The low levels of an electron and 3 charges in a line

Centres 1–3, of charges −0.1, 4, −0.1, are fixed on the z axis at −4, 0 and 4. An electron in ℝ³, at distances r₁, r₂, r₃ from them, has H = −½Δ + 0.1/r₁ − 4/r₂ + 0.1/r₃ in atomic units. Which levels lie below −0.605, and in what order?

Bounds are rounded outwards (lower ones down, upper ones up). Gaps come from the printed bounds.

The point group D∞h makes the sites within {1,3} equivalent. Sectors with axial angular momentum 0, 1, 2 are σ, π, δ, and g or u is the parity; πu, πg and δg are 2-fold. The second level of σg is called 2σg. One s orbital on each of the 3 sites spans 2×σg and σu, and the 9 p orbitals span σg, 2×σu, 2×πu and πg.

Charge 4 alone has shells at −8, −2 and −8/9, and the others add 0.0500 at its site. First-order perturbation theory within each shell is uncertified, and its states, described in brackets, needn't resemble the true ones. Matched to each sector's levels by rank, it puts 1σg (1s) near −7.950, 1πu (2p) near −1.951, 2σg (2s) near −1.950, 1σu (2p) near −1.948, 3σg (mostly 3s) near −0.8466, 2πu (3p) near −0.8458, 1δg (3d) near −0.8450, 1πg (3d) near −0.8388, 2σu (3p) near −0.8296 and 4σg (mostly 3d) near −0.8243.

By Birman–Schwinger, the levels below −(1.1)²/2 are as many as the eigenvalues above 1.1 of Σ ZᵢPᵢₙ/n, where Zᵢ is site i's charge and Pᵢₙ projects on its shell n of Sturmians (hydrogen orbitals with exponent 1.1) in the inner product of −½Δ + 0.605. Past shell N, 0 ≤ 1/n ≤ 1/(N+1). The count is largest with 1/(N+1) for the charge 4 and 0 for the negative ones, and smallest the other way round. The larger count is finite once 4/(N+1) < 1.1, from N = 3 on. Interval arithmetic gives these numbers of levels in each sector, and of states in all:
N | σg | σu | πu | πg | δg | others | states | time
2 | ≥2 | ≥1 | ≥1 | ≥0 | ≥0 | ≥0 | ≥5 | 9 ms
3 | 4 | 2 | 2 | 1 | 1 | 0 | 14 | 20 ms
Once angular momentum 3 has no level, the centrifugal term empties all higher ones. So exactly 14 states, not counting spin, lie below −0.605.

Moving the exponent from 1.1 until a count changes encloses each level E.
level | N=4 (0.1 s) | N=8 (0.2 s) | N=20 (2.9 s) | functions | last gap/(−E)
1σg | [−8.00, −7.84] | [−7.998, −7.910] | [−7.959, −7.944] | 320 | 0.2%
2σg | [−1.983, −1.915] | [−1.959, −1.935] | [−1.9535, −1.9470] | 320 | 0.3%
3σg | [−0.871, −0.831] | [−0.8503, −0.8410] | [−0.8482, −0.8452] | 320 | 0.4%
4σg | [−0.850, −0.809] | [−0.8299, −0.8215] | [−0.8255, −0.8243] | 320 | 0.1%
1σu | [−1.987, −1.916] | [−1.964, −1.941] | [−1.9488, −1.9472] | 310 | 0.08%
2σu | [−0.852, −0.812] | [−0.839, −0.825] | [−0.8317, −0.8299] | 310 | 0.2%
1πu | [−1.998, −1.920] | [−1.967, −1.945] | [−1.9523, −1.9507] | 290 | 0.08%
2πu | [−0.867, −0.828] | [−0.854, −0.840] | [−0.8470, −0.8454] | 290 | 0.2%
1πg | [−0.867, −0.826] | [−0.8442, −0.8375] | [−0.83903, −0.83884] | 280 | 0.02%
1δg | [−0.880, −0.833] | [−0.8500, −0.8438] | [−0.84519, −0.84501] | 261 | 0.02%
Of 37 pairs of levels in different sectors, these columns order 20, 26 and 34. N = 20 proves 1σg < (2σg, 1πu, 1σu, not fully ordered) < (3σg, 2πu, overlapping) < 1δg < 1πg < 2σu < 4σg.

The counts are also what Lehmann's method needs. If (H−λ)(H+0.605) is negative on the span of m independent trial functions of a sector, the top m of its counted levels lie above λ. With Ritz's upper bounds, even-tempered s, p, d and f Gaussians of that symmetry give
1σg in [−7.95030, −7.94998], 2σg in [−1.95035, −1.94999], 3σg in [−0.84738, −0.84668] and 4σg in [−0.82562, −0.82487] (105 functions, 3.4 s);
1σu in [−1.94780, −1.94765] and 2σu in [−0.83106, −0.83044] (81 functions, 3.1 s);
1πu in [−1.95134, −1.95113] and 2πu in [−0.8469, −0.8458] (47 functions, 1.7 s).
Taking the better of each pair of bounds, 1σg < 1πu < 2σg < 1σu < (3σg, 2πu, overlapping) < 1δg < 1πg < 2σu < 4σg.

The first excitation, to 1πu, costs between 5.99 and 6.00. Among the pairs of levels in different sectors that the first-order estimate orders, these bounds confirm 36 and reverse none.

With all lengths times 1.5, N = 20 gives 1σg in [−7.981, −7.956], 1πu in [−1.9695, −1.9659], 2σg in [−1.9708, −1.9622], 1σu in [−1.9685, −1.9649], 3σg in [−0.8595, −0.8564], 2πu in [−0.8598, −0.8566], 1δg in [−0.85798, −0.85739], 1πg in [−0.85548, −0.85488], 2σu in [−0.8538, −0.8505] and 4σg in [−0.8513, −0.8492]. These enclosures don't show that any pair changes order.